Glauber dynamics of the Ising antiferromagnet on the honeycomb lattice with a site on every edge

Every site of the honeycomb lattice with a site on every edge (each corner site has 3 neighbours; each edge site has 2 neighbours) has a spin + or −. A configuration's weight has a factor 3/5 per bond with equal spins. At rate 1 each site is redrawn given the rest. Bound the generator's least nonzero decay rate Δ, for all large periodic systems whose sides are multiples of 6 cells.

All bounds and ranges are rounded outwards (lower limits down, upper ones up). The percentage width comes from the printed bounds.

Dobrushin's bound. A one-site difference between two coupled copies heals at rate 1. It spreads to a neighbour no faster than its influence, the total variation by which it changes that neighbour's law. So Δ ≥ 1 − Σ influence. Throughout, outside neighbours are treated as independent, even if shared or adjacent, which only adds cases. A site's law, as one neighbour (the partner) changes, with one row for each value of its odds:
other neighbours | odds +:− without the partner | P(+) if the partner is +, − | influence
corner site:
++ | 9:25 | 27/152, 3/8 | 15/76
+− | 1:1 | 3/8, 5/8 | 1/4
−− | 25:9 | 5/8, 125/152 | 15/76
edge site:
+ | 3:5 | 9/34, 1/2 | 4/17
− | 5:3 | 1/2, 25/34 | 4/17
Here weighting corner and edge sites 6:5 multiplies each term by the neighbour's weight over the site's, and 1 − max((5/2)·4/17, (12/5)·1/4) gives Δ ≥ 2/5.

Pairs. Minus the generator is a sum H of projectors hₓ = 1 − (conditional average over site x), which commute unless adjacent, so H² ≥ H + Σ{h,h′} over bonds. Also {h,h′} ≥ −c(th + h′/t) for any t > 0, with c the two sites' maximal correlation given the rest. The largest distinct values:
their odds without each other | joint weights | c²
9:25, 3:5 | [[27,75], [125,125]] | 6000²/(102·250·152·200) = 15/323
1:1, 3:5 | [[9,25], [15,15]] | 240²/(34·30·24·40) = 1/17
So c ≤ 0.2426. Then weighting corner and edge sites 5:4 multiplies each term by the neighbour's weight over the site's, and 1 − max((12/5)·0.2426, (5/2)·0.2426) gives Δ ≥ 0.3935.

The coefficient of h may depend on the other sites, which h leaves alone. An exact check shows {h,h′} + ah + a′h′ ≥ 0 with these a, listed by the site's odds without its partner, for partner +, −:
corner site: 9:25 → 0.19, 0.16; 1:1 → 0.21, 0.21; 25:9 → 0.16, 0.19
edge site: 3:5 → 0.29, 0.29; 5:3 → 0.29, 0.29
Over its bonds, a site's a add up to 3·0.19 = 0.57 amid +++ (corner); 0.16 + 2·0.21 = 0.58 amid ++− (corner); 2·0.21 + 0.16 = 0.58 amid +−− (corner); 3·0.19 = 0.57 amid −−− (corner); 2·0.29 = 0.58 amid ++ (edge); 0.29 + 0.29 = 0.58 amid +− (edge); 2·0.29 = 0.58 amid −− (edge). The largest possible sum is 0.58, so Δ ≥ 0.42.

Clusters. A semidefinite program shares the products in H² among the bonds and the connected sets of k sites, so that each set's Σb{h,h′} + Σah is ≥ 0 for every boundary. Then Δ ≥ 1 − Σa, summed over the sets that contain a site.
k | shapes | boundary cases | Δ ≥ (each a constant) | Δ ≥ (each a depends on the neighbours) | unknowns in the latter | seconds
2 | 1 | 6 | 0.405 | 0.4329 | 10 | 0.01
3 | 2 | 18 | 0.4317 | 0.4380 | 33 | 0.03
4 | 2 | 22 | 0.4389 | 0.4389 | 48 | 0.08
5 | 3 | 37 | 0.4391 | 0.4391 | 80 | 0.9
Without the positive products of non-neighbours, k = 5 gives 0.4363.

Upper bound. Δ ≤ ⟨H²⟩/⟨H⟩ for any test function. Take Σεₓuₓ, with u = 1, −1 on +, − and ε alternating in sign, of size 4:3 on corner and edge sites. With dₓ = hₓuₓ, the ratio is 1 + 2Σ_bonds Re(ε*ε′)⟨dd′⟩/Σ_sites |ε|²⟨d²⟩. Each average lies between its extremes over all boundary conditions of a surrounding patch:
patch | ⟨d²⟩ corner | ⟨d²⟩ edge | ⟨dd′⟩ | Δ ≤
5 sites (0.01 s) | 0.82 to 0.839 | 0.875 to 0.889 | 0.193 to 0.198 | 0.454
10 sites (0.01 s) | 0.831 to 0.834 | 0.881 to 0.883 | 0.1954 to 0.1963 | 0.4432
14 sites (0.02 s) | 0.8324 to 0.8328 | 0.8821 to 0.8826 | 0.1958 to 0.196 | 0.4415
20 sites (0.5 s) | 0.83259 to 0.83267 | 0.88232 to 0.88238 | 0.19589 to 0.19594 | 0.4411
Per cell, the last is 1 + (−144·0.19589)/(32·0.83267 + 27·0.88238). So 0.4391 ≤ Δ ≤ 0.4411, a width of 0.45% of the upper bound.